Finite-size gap criteria for a 5-state chain with a matrix-product ground state

On an infinite chain with the states |0⟩, |1⟩, |2⟩, |3⟩, |4⟩, Ω has amplitudes ⋯A(s₁)A(s₂)⋯, where
A(0) = [[0,0,0], [0,1,0], [0,0,2]]
A(1) = [[0,0,2], [−1,0,0], [0,0,0]]
A(2) = [[0,2,0], [0,0,−1], [−2,0,0]]
A(3) = [[2,0,0], [0,1,0], [0,0,−1]]
A(4) = [[0,0,3], [1,0,0], [0,−2,0]]
In H = Σhᵢ, each h projects 2 adjacent sites on the kernel of their density matrix in Ω. Bound the bulk gap Δ.

All bounds are rounded outwards (lower ones down, upper ones up). The percentage width comes from the printed bounds.

The entries of A(s₁)A(s₂) give the 2-site states that occur in Ω:
(1,1): −4|12⟩ − 2|21⟩ + 2|24⟩ + 4|33⟩ − 6|42⟩
(1,2): −4|14⟩ + 2|20⟩ + 2|23⟩ + 4|32⟩ − 6|44⟩
(1,3): 4|10⟩ − 2|13⟩ − 2|22⟩ + 4|31⟩ + 6|34⟩ + 6|40⟩ − 3|43⟩
(2,1): −|01⟩ + |04⟩ − 2|13⟩ + 2|22⟩ − |31⟩ + |34⟩ + 2|43⟩
(2,2): |00⟩ + |03⟩ − 2|12⟩ + 2|24⟩ + |30⟩ + |33⟩ + 2|42⟩
(2,3): −|02⟩ − 2|11⟩ − 3|14⟩ − 2|20⟩ + |23⟩ − |32⟩ + 2|41⟩ + 3|44⟩
(3,1): −4|02⟩ − 4|23⟩ + 2|32⟩ + 2|41⟩ − 2|44⟩
(3,2): −4|04⟩ − 4|22⟩ + 2|34⟩ − 2|40⟩ − 2|43⟩
(3,3): 4|00⟩ − 2|03⟩ − 4|21⟩ − 6|24⟩ − 2|30⟩ + |33⟩ + 2|42⟩
They span 9 of 25 dimensions. Products of length 2 span all 3×3 matrices and 3 sites have exactly 9 zero-energy states. So on any longer stretch those differ only by their end indices, and Ω is the infinite chain's only one. The range of h is the orthogonal complement, spanned by these vectors:
|03⟩ − |30⟩; |00⟩ − 2|03⟩ + |21⟩ + |24⟩ − |30⟩; |03⟩ + |12⟩ + |21⟩ − |24⟩ + |30⟩ + 2|33⟩; 2|00⟩ − |12⟩ + |21⟩ − 2|33⟩ − |42⟩; 3|00⟩ + 3|12⟩ − |21⟩ + 2|24⟩ + |30⟩ − |42⟩
|01⟩ + |10⟩ − |31⟩; |01⟩ + |04⟩ − |10⟩ − |13⟩ − |22⟩; |13⟩ + |22⟩ + |31⟩ + |34⟩ − |40⟩; |01⟩ − |22⟩ + |31⟩ + 2|43⟩; |01⟩ − |04⟩ − |10⟩ + |13⟩ + |22⟩ − |31⟩ + |34⟩ + |40⟩; |01⟩ − 2|04⟩ − |13⟩ + |22⟩ − |34⟩ + |40⟩
|20⟩ + |32⟩ + |44⟩; |02⟩ + |11⟩ − |14⟩ + |20⟩ − |23⟩ − |32⟩ + |41⟩; |02⟩ − 2|11⟩ + |20⟩ − |23⟩; |14⟩ + |20⟩ + |23⟩ + 2|41⟩; 2|02⟩ − |20⟩ − |23⟩ + |32⟩ + |41⟩

H² is H plus anticommutators, and only those of overlapping terms can be negative. Projectors obey {h₁,h₂} ≥ −c(h₁ + h₂), where c² is the largest eigenvalue x < 1 of h₁h₂. Its distinct blocks with such an x above 0:
On the 41 states connected to |000⟩ h₁ and h₂ have ranks 26 and 26; x = 0.7833
On the 42 states connected to |001⟩ h₁ and h₂ have ranks 27 and 27; x = 0.7610
On the 42 states connected to |002⟩ h₁ and h₂ have ranks 27 and 27; x = 0.6710
So c ≤ 0.886: H² ≥ (1 − 2c)H has coefficient −0.772 and fails.

Finite-size criteria. Let εₘ be the least nonzero level of m consecutive terms. Here ε₃ ≥ 0.1294, so for weights wⱼ the translates of (Σwⱼhⱼ)² sum to at least ε₃(Σwⱼ)²H/3, by Cauchy–Schwarz. That sum counts the products of terms n apart with weight qₙ = Σwⱼwⱼ₊ₙ. Compared with q₁H², it lacks only products of commuting terms, which are ≥ 0, and h² = h bounds its excess.
Knabe's flat weights: w = (1, 1, 1), q = (3, 2, 1), so 2H² + H ≥ (3²/3)·0.1294H, which is empty unless ε₃ > 1/3.
Gosset and Mozgunov's j(m + 1 − j): w = (3, 4, 3), q = (34, 24, 9), so 24H² + 10H ≥ (10²/3)·0.1294H, which is empty unless ε₃ > 3/10.

The transfer map E(X) = ΣA(s)XA(s)ᵀ is [[4,4,13], [2,2,1], [4,4,5]] on X₁₁,X₂₂,X₃₃ and [[2,−2,1], [−2,1,2], [−4,−6,−2]] on X₁₂,X₂₃,X₃₁ (likewise transposed). From (x + 2)x(x − 13)(x³ − x² + 8x − 60)² = 0 its top eigenvalue is λ = 13, with left eigenvector L = diag(4, 4, 7) and right R = diag(21, 5, 13). The next in modulus is 4.12e^(±0.60πi), so the correlation length is 0.870.

One site has density matrix [[384,0,0,−162,0], [0,292,0,0,228], [0,0,720,0,0], [−162,0,0,447,0], [0,228,0,0,692]]/2535. A single mode Σₓe^(ikx)(Oₓ − ⟨O⟩)Ω is orthogonal to Ω, so Δ is at most its energy f/S, where f and S are the Fourier sums over all x of ⟨O₀†HOₓ⟩ and of the connected Cₓ = ⟨O₀†Oₓ⟩. Cₓ and S come from unrounded values. The 9 best distinct bounds from the |s⟩⟨t|, with k the best multiple of π/2 or π/3 for each O:
O | ⟨O⟩ | C₀, C₁, C₂ | f | k | S | Δ ≤
|2⟩⟨0| | 0 | 128/845, 8/2535, −0.00715 | 0.1537 + 0.01689 cos k | π/2 | 0.1668 | 0.922
|2⟩⟨1| | 0 | 292/2535, 0.0204, 0.00213 | 0.1264 + 0.01675 cos k | 0 | 0.1622 | 0.883
|2⟩⟨2| | 48/169 | 0.203, −0.0472, 0.0101 | 0.2310 − 0.03692 cos k | π | 0.3215 | 0.834
|2⟩⟨3| | 0 | 149/845, −0.0324, −8/85683 | 0.1722 − 0.03754 cos k | 2π/3 | 0.2176 | 0.878
|4⟩⟨0| | 0 | 128/845, 56/6591, −0.00863 | 0.100 − 0.00716 cos k | π/3 | 0.165 | 0.585
|4⟩⟨1| | 76/845 | 0.107, −0.0176, 0.00255 | 0.08736 − 0.01173 cos k | π | 0.1482 | 0.669
|4⟩⟨2| | 0 | 48/169, −404/6591, −0.00532 | 0.2415 − 0.05591 cos k | 2π/3 | 0.3659 | 0.737
|4⟩⟨3| | 0 | 149/845, −0.0276, −0.00669 | 0.1500 − 0.02002 cos k | 2π/3 | 0.2172 | 0.737
|4⟩⟨4| | 0.273 | 0.198, −0.0206, 0.00720 | 0.2099 + 0.01521 cos k | π | 0.2567 | 0.759
Optimizing a plane wave of one tensor B that replaces the A's on 1, 2, 3 sites (36, 180, 900 parameters, 7 s) gives Δ ≤ 0.204, 0.174, 0.171 at k = 0.

The lower bounds from each length follow, but no length makes a finite-size criterion positive. A semidefinite program also finds a γ for which H² − γH splits into positive m-term pieces and positive distant products, so Δ ≥ γ.
m | largest matrix | εₘ ≥ | unknowns in the program | γ | seconds
2 | 42 | 0.1149 | 51 | fails (≈ −0.44) | 0.05
3 | 209 | 0.1294 | 2301 | 0.126 | 7

So 0.126 ≤ Δ ≤ 0.171, a width of 26% of the upper bound.